The ground-state spin of spins 2 on a polyhedron of 16 triangles and 1 hexagon

All 12 sites have spin s = 2. H = Σ J Sᵢ·Sⱼ over 27 bonds:
J = 4 on 1–2, 2–3, 2–7, 2–11, 4–6, 5–6, 6–7, 6–8, 7–8, 7–11, 8–11, 8–12, 9–12, 10–12, 11–12
J = 2 on 1–3, 1–10, 3–4, 4–5, 5–9, 9–10
J = 1 on 1–11, 3–7, 4–7, 5–8, 8–9, 10–11
Without diagonalizing, which total spin from 0 to 24 has the least energy E(S)? M is the total Sᶻ.

Bounds are rounded outwards (lower ones down, upper ones up). Differences and the percentage come from the printed bounds.

Lieb–Mattis fails on the loop 1–2–3–1, with its 3 antiferromagnetic bonds. A best collinear state turns 2, 4, 5, 8, 10 down and frustrates 9 bonds, for an energy −312 + 2×92 = −128 and |M| = 4. Others tie with it at |M| = 0. A matrix-product state certifies E(0) ≤ −201.11. Any sector with a lower bound above that is out.

Split H − 14M into solvable pieces, whose minima add up to a lower bound. S(A) sums the spins on the sites A, and a ⊗ b → c gives the sizes of two spins and of their sum. M′ is a piece's own M:
  2 S₁·S₁₀ − 6M′ is least at 2 ⊗ 2 → 2: 2×(−3) − 6×2 = −18; likewise S₃·S₄ and S₅·S₉
  S₂·S(1,3) − 2M′ is least at 2 ⊗ 4 → 2: −10 − 2×2 = −14; likewise S₆·S(4,5) and S₁₂·S(9,10)
  S(1,2,3)² − 4M′ is least at spin 1: 2 − 4×1 = −2; likewise S(4,5,6)² and S(9,10,12)²
  0.5 S(1,2,11)² − 2M′ is least at spin 1: 0.5×2 − 2×1 = −1; likewise S(2,3,7)², S(4,6,7)², S(5,6,8)², S(8,9,12)² and S(10,11,12)²
  1.5 S(2,7,11)² − 4M′ is least at spin 1: 1.5×2 − 4×1 = −1; likewise S(6,7,8)² and S(8,11,12)²
  0.5 S(7,8,11)² − 2M′ is least at spin 1: 0.5×2 − 2×1 = −1
Bonds in several pieces get their full J: 2 + 2×1 = 4 on 1–2; 3 + 1 = 4 on 2–7, 7–8 (and bonds equivalent by symmetry). The pieces' fields total 6 + 4 + 2×2 = 14 on 1, 3, 4, 5, 9, 10; 2×4 + 3×2 = 14 on 2, 6, 7, 8, 11, 12. Subtract the squares' s(s+1) terms, 198. The sum is −3×18 − 3×14 − 3×2 − 6×1 − 3×1 − 1 − 198 = −310, so at M = S, E(S) ≥ −310 + 14S. That reaches −201.11 at S ≈ 7.78, and excludes S ≥ 8.

A moment bound minimizes ⟨H⟩ requiring only ⟨O†O⟩ ≥ 0 for spin polynomials O of a given degree (at degree 3, scalars and vectors on connected sites), and that S² acts as S(S+1) in the moments used. Optimality adds two facts about a sector's lowest state: ⟨[H, Sᵢ·Sⱼ×Sₖ]⟩ = 0, and ⟨[O, [H, O]]⟩ ≥ 0 for O = Σ c Sᵢ·Sⱼ. Certified bounds on E(S) (costs are for S = 0), with a dash where one wasn't run:
S | multiplets | degree 1 (14 moments, <0.1 s) ≥ | degree 2 (408, 0.5 s) ≥ | + optimality (408, 0.6 s) ≥ | + degree 3 (3894, 30 s) ≥ | trial ≤
0 | 383,251 | −252.41 | −204.12 | −203.60 | −201.62 | −201.11
1 | 1,106,886 | −251.24 | −203.06 | −202.51 | −200.56 | −199.58
2 | 1,709,566 | −248.90 | −200.79 | – | – | –
3 | 2,134,286 | −245.38 | −197.33 | – | – | –
4 | 2,353,626 | −240.67 | −192.64 | – | – | –
5 | 2,371,666 | −234.76 | −186.72 | – | – | –
6 | 2,219,426 | −227.62 | −179.54 | – | – | –
7 | 1,945,581 | −219.22 | −171.06 | – | – | –
The spins not listed are already excluded.

Degree 1 removes none; degree 2 removes S = 2 to 7; optimality removes none; degree 3 removes S = 1. E(0) is enclosed to 0.51 (0.25% of 201.11). So the ground state has S = 0. The lowest level of another spin lies between −200.79 + 201.11 = 0.32 and −199.58 + 201.62 = 2.04 higher.

Uncertified, symmetrized ⟨Sᵢ·Sⱼ⟩ at S = 0 in the last relaxation (trial state in brackets), for one bond of each symmetry class: −3.82 (−3.85) on 1–2, 1.01 (1.15) on 1–3, −4.89 (−4.88) on 1–10, −0.34 (−0.35) on 1–11, −2.31 (−2.29) on 2–7, −2.44 (−2.43) on 7–8.